Handy–Bessis bounds for the triple well 0.25x⁸ − 0.25x⁶ − 4x⁴ + 6x²

A particle on the whole line has H = p² + V, with V = 0.25x⁸ − 0.25x⁶ − 4x⁴ + 6x² and ħ = 2m = 1. V has local minima of −4.69 at x ≈ ±1.68; a local minimum of 0 at x = 0; local maxima of 2.22 at x ≈ ±0.866. Bound the lowest level, E₀.

Bounds, including derived ones, are rounded outwards (lower ones down, upper ones up). Widths come from the printed numbers.

The lowest state has no node, so μₜ = ∫xᵗψ dx are the moments of a positive measure. For a test function h, (H − E)h = R with
  R = −h″ + (0.25x⁸ − 0.25x⁶ − 4x⁴ + 6x² − E)h.
At E = E₀, ∫Rψ dx = 0. Taking h = xᵗ for even t gives
  0.25μₜ₊₈ − 0.25μₜ₊₆ − 4μₜ₊₄ + 6μₜ₊₂ − Eμₜ − t(t − 1)μₜ₋₂ = 0
With μ₀ = 1, in terms of E, μ₂, μ₄ and μ₆,
  μ₈ = 4E − 24μ₂ + 16μ₄ + μ₆
  μ₁₀ = 8 + 4E − 24μ₂ + 4Eμ₂ − 8μ₄ + 17μ₆
  μ₁₂ = 8 + 68E − 360μ₂ + 4Eμ₂ + 248μ₄ + 4Eμ₄ + 9μ₆
  μ₁₄ = 136 + 36E − 168μ₂ + 68Eμ₂ − 144μ₄ + 4Eμ₄ + 257μ₆ + 4Eμ₆
  μ₁₆ = 72 + 1028E + 16E² − 5352μ₂ − 60Eμ₂ + 4016μ₄ + 132Eμ₄ + 217μ₆ + 8Eμ₆

Their Hankel matrix must be positive. For instance,
  μ₄μ₈ − μ₆² = 4Eμ₄ − 24μ₂μ₄ + 16μ₄² + μ₄μ₆ − μ₆² ≥ 0
  μ₆μ₁₀ − μ₈² = −16E² + 192Eμ₂ − 128Eμ₄ + 8μ₆ − 4Eμ₆ − 576μ₂² + 768μ₂μ₄ + 24μ₂μ₆ + 4Eμ₂μ₆ − 256μ₄² − 40μ₄μ₆ + 16μ₆² ≥ 0
Where that fails, some h has R > 0, which the integral above forbids at E₀. At E = 0.5,
  h = x¹⁴ − 24x¹² + 210x¹⁰ − 760x⁸ + 700x⁶ + 1300x⁴ − 1700x² + 4840
  h″ = 182x¹² − 3168x¹⁰ + 18900x⁸ − 42560x⁶ + 21000x⁴ + 15600x² − 3400
  R = 0.25x²² − 6.25x²⁰ + 54.5x¹⁸ − 140.5x¹⁶ − 619.5x¹⁴ + 4280x¹² − 5047x¹⁰ − 17885x⁸ + 55600x⁶ − 51210x⁴ + 14290x² + 980
R is positive, with minimum 40 at x ≈ ±1.67. As h > 0 too, the local energy E + R/h exceeds E, and E₀ > 0.5 (Barta).
At E = 1.5,
  h = x¹⁰ − 17x⁸ + 102x⁶ − 256x⁴ + 330x² − 470
  h″ = 90x⁸ − 952x⁶ + 3060x⁴ − 3072x² + 660
  R = 0.25x¹⁸ − 4.5x¹⁶ + 25.75x¹⁴ − 15.5x¹² − 365x¹⁰ + 1371.5x⁸ − 1939.5x⁶ + 1184x⁴ − 243x² + 45
R is positive, with minimum 29 at x ≈ ±0.389. Here h changes sign at x ≈ ±2.12. Kept only where h < 0, so that hR < 0, the test function is a trial state of energy below E, so E₀ < 1.5.
The table has the best bounds found as more moments are used, each with an exactly checked h. Diagonalization guides the search for E. The interval's width is relative to the first excitation energy, E₁ − E₀ ≈ 0.683.

moments up to | largest parity block | E₀ | width | seconds
x⁸ | 3 | ≥ −4.72 | — | 0.04
x¹⁰ | 3 | ≥ −4.72 | — | 0.03
x¹² | 4 | ≥ −4.53 | — | 0.03
x¹⁴ | 4 | [−2.28, 2.72] | 7.3 | 0.03
x¹⁶ | 5 | [−0.13, 2.72] | 4.2 | 0.05
x²⁰ | 6 | [−0.09, 1.16] | 1.8 | 0.06
x²⁴ | 7 | [0.78, 1.14] | 0.53 | 0.06
x²⁸ | 8 | [0.80, 0.907] | 0.16 | 0.06
x³² | 9 | [0.868, 0.894] | 0.038 | 0.08
x⁴⁰ | 11 | [0.87712, 0.8782] | 0.0016 | 0.1

Any positive factor may multiply both the measure and the test function, which changes the recursion. With moments up to x²⁸, and factors scaled to the diagonalized state's size:

factor | E₀ | width
exp(−0.1x²) | [0.80, 0.898] | 0.14
exp(−0.2x²) | [0.81, 0.897] | 0.13
exp(−0.5x²) | [0.846, 0.926] | 0.12
exp(−0.02x⁴) | [0.82, 0.891] | 0.10
exp(−0.05x⁴) | [0.861, 0.891] | 0.044
exp(−0.1x⁴) | [0.8756, 0.891] | 0.023

With the factor exp(−0.1x⁴),
  R = −h″ + 0.8x³h′ + (0.25x⁸ − 0.41x⁶ − 4x⁴ + 7.2x² − E)h
  0.25μₜ₊₈ − 0.41μₜ₊₆ − 4μₜ₊₄ + 0.8(t + 9)μₜ₊₂ − Eμₜ − t(t − 1)μₜ₋₂ = 0
At E = 0.76,
  h = x¹² − 10.5x¹⁰ + 37x⁸ − 90x⁶ + 260x⁴ − 173x² + 440
  h′ = 12x¹¹ − 105x⁹ + 296x⁷ − 540x⁵ + 1040x³ − 346x
  h″ = 132x¹⁰ − 945x⁸ + 2072x⁶ − 2700x⁴ + 3120x² − 346
  R = 0.25x²⁰ − 3.035x¹⁸ + 9.555x¹⁶ + 21.13x¹⁴ − 206.46x¹² + 589.33x¹⁰ − 1022.19x⁸ + 1212x⁶ − 780x⁴ + 179.48x² + 11.6
R is positive, with minimum 2.0 at x ≈ ±0.862. Also h > 0, so E₀ > 0.76.
At E = 0.95,
  h = x¹⁴ − 20x¹² + 142x¹⁰ − 454x⁸ + 950x⁶ − 2010x⁴ + 1450x² − 3060
  h′ = 14x¹³ − 240x¹¹ + 1420x⁹ − 3632x⁷ + 5700x⁵ − 8040x³ + 2900x
  h″ = 182x¹² − 2640x¹⁰ + 12780x⁸ − 25424x⁶ + 28500x⁴ − 24120x² + 2900
  R = 0.25x²² − 5.41x²⁰ + 39.7x¹⁸ − 73.32x¹⁶ − 481.31x¹⁴ + 2919.4x¹² − 6282.7x¹⁰ + 5731.8x⁸ − 927.9x⁶ − 1590.5x⁴ + 710.5x² + 7
R is positive, with minimum 7.0 at x = 0. Here h changes sign at x ≈ ±2.34, so E₀ < 0.95.

moments up to | E₀ with this factor | width | seconds
x⁸ | ≥ −5.30 | — | 0.04
x¹⁰ | [−2.13, 3.30] | 8.0 | 0.04
x¹² | [−0.99, 3.30] | 6.3 | 0.04
x¹⁴ | [−0.99, 1.22] | 3.2 | 0.05
x¹⁶ | [−0.21, 1.21] | 2.1 | 0.05
x²⁰ | [0.79, 1.20] | 0.60 | 0.05
x²⁴ | [0.82, 0.891] | 0.10 | 0.06
x²⁸ | [0.8756, 0.891] | 0.023 | 0.08
x³² | [0.8757, 0.87797] | 0.0033 | 0.09
x⁴⁰ | [0.87755, 0.877616] | 9.7×10⁻⁵ | 0.1

Let E* be the lowest level for odd states. With test functions x exp(−0.1x⁴) h,
  R = −h″ + (0.8x³ − 2x⁻¹)h′ + (0.25x⁸ − 0.41x⁶ − 4x⁴ + 8x² − E)h
  0.25μₜ₊₈ − 0.41μₜ₊₆ − 4μₜ₊₄ + 0.8(t + 10)μₜ₊₂ − Eμₜ − t(t + 1)μₜ₋₂ = 0
  μ₈ = 4E − 32μ₂ + 16μ₄ + 1.64μ₆
  μ₁₀ = (15000 + 4100E − 32800μ₂ + 2500Eμ₂ − 7600μ₄ + 11681μ₆)/625
  μ₁₂ = (615000 + 1168100E − 8094800μ₂ + 102500Eμ₂ + 3688400μ₄ + 62500Eμ₄ + 188921μ₆)/15625
At E = 1.3,
  h = x¹⁰ − 9x⁸ + 10x⁶ + 60x⁴ − 63x² + 248
  h′ = 10x⁹ − 72x⁷ + 60x⁵ + 240x³ − 126x
  h″ = 90x⁸ − 504x⁶ + 300x⁴ + 720x² − 126
  R = 0.25x¹⁸ − 2.66x¹⁶ + 2.19x¹⁴ + 62.9x¹² − 211.25x¹⁰ − 122.47x⁸ + 1457.32x⁶ − 2094.8x⁴ + 865.9x² + 55.6
R is positive, with minimum 2.1 at x ≈ ±1.08. Also h > 0, so E* > 1.3.
At E = 1.6,
  h = x¹⁴ − 17.4x¹² + 110x¹⁰ − 323x⁸ + 633x⁶ − 1178x⁴ + 644x² − 2424
  h′ = 14x¹³ − 208.8x¹¹ + 1100x⁹ − 2584x⁷ + 3798x⁵ − 4712x³ + 1288x
  h″ = 182x¹² − 2296.8x¹⁰ + 9900x⁸ − 18088x⁶ + 18990x⁴ − 14136x² + 1288
  R = 0.25x²² − 4.76x²⁰ + 30.634x¹⁸ − 37.05x¹⁶ − 457.16x¹⁴ + 2315.81x¹² − 4000.82x¹⁰ + 361.16x⁸ + 7467.44x⁶ − 8822.8x⁴ + 3137.6x² + 14.4
R is positive, with minimum 4.3 at x ≈ ±1.01. Here h changes sign at x ≈ ±2.40, so E* < 1.6.
Moments up to x⁴⁰ put E* in [1.560065, 1.560131], and E* − E₀ in [0.682449, 0.682581].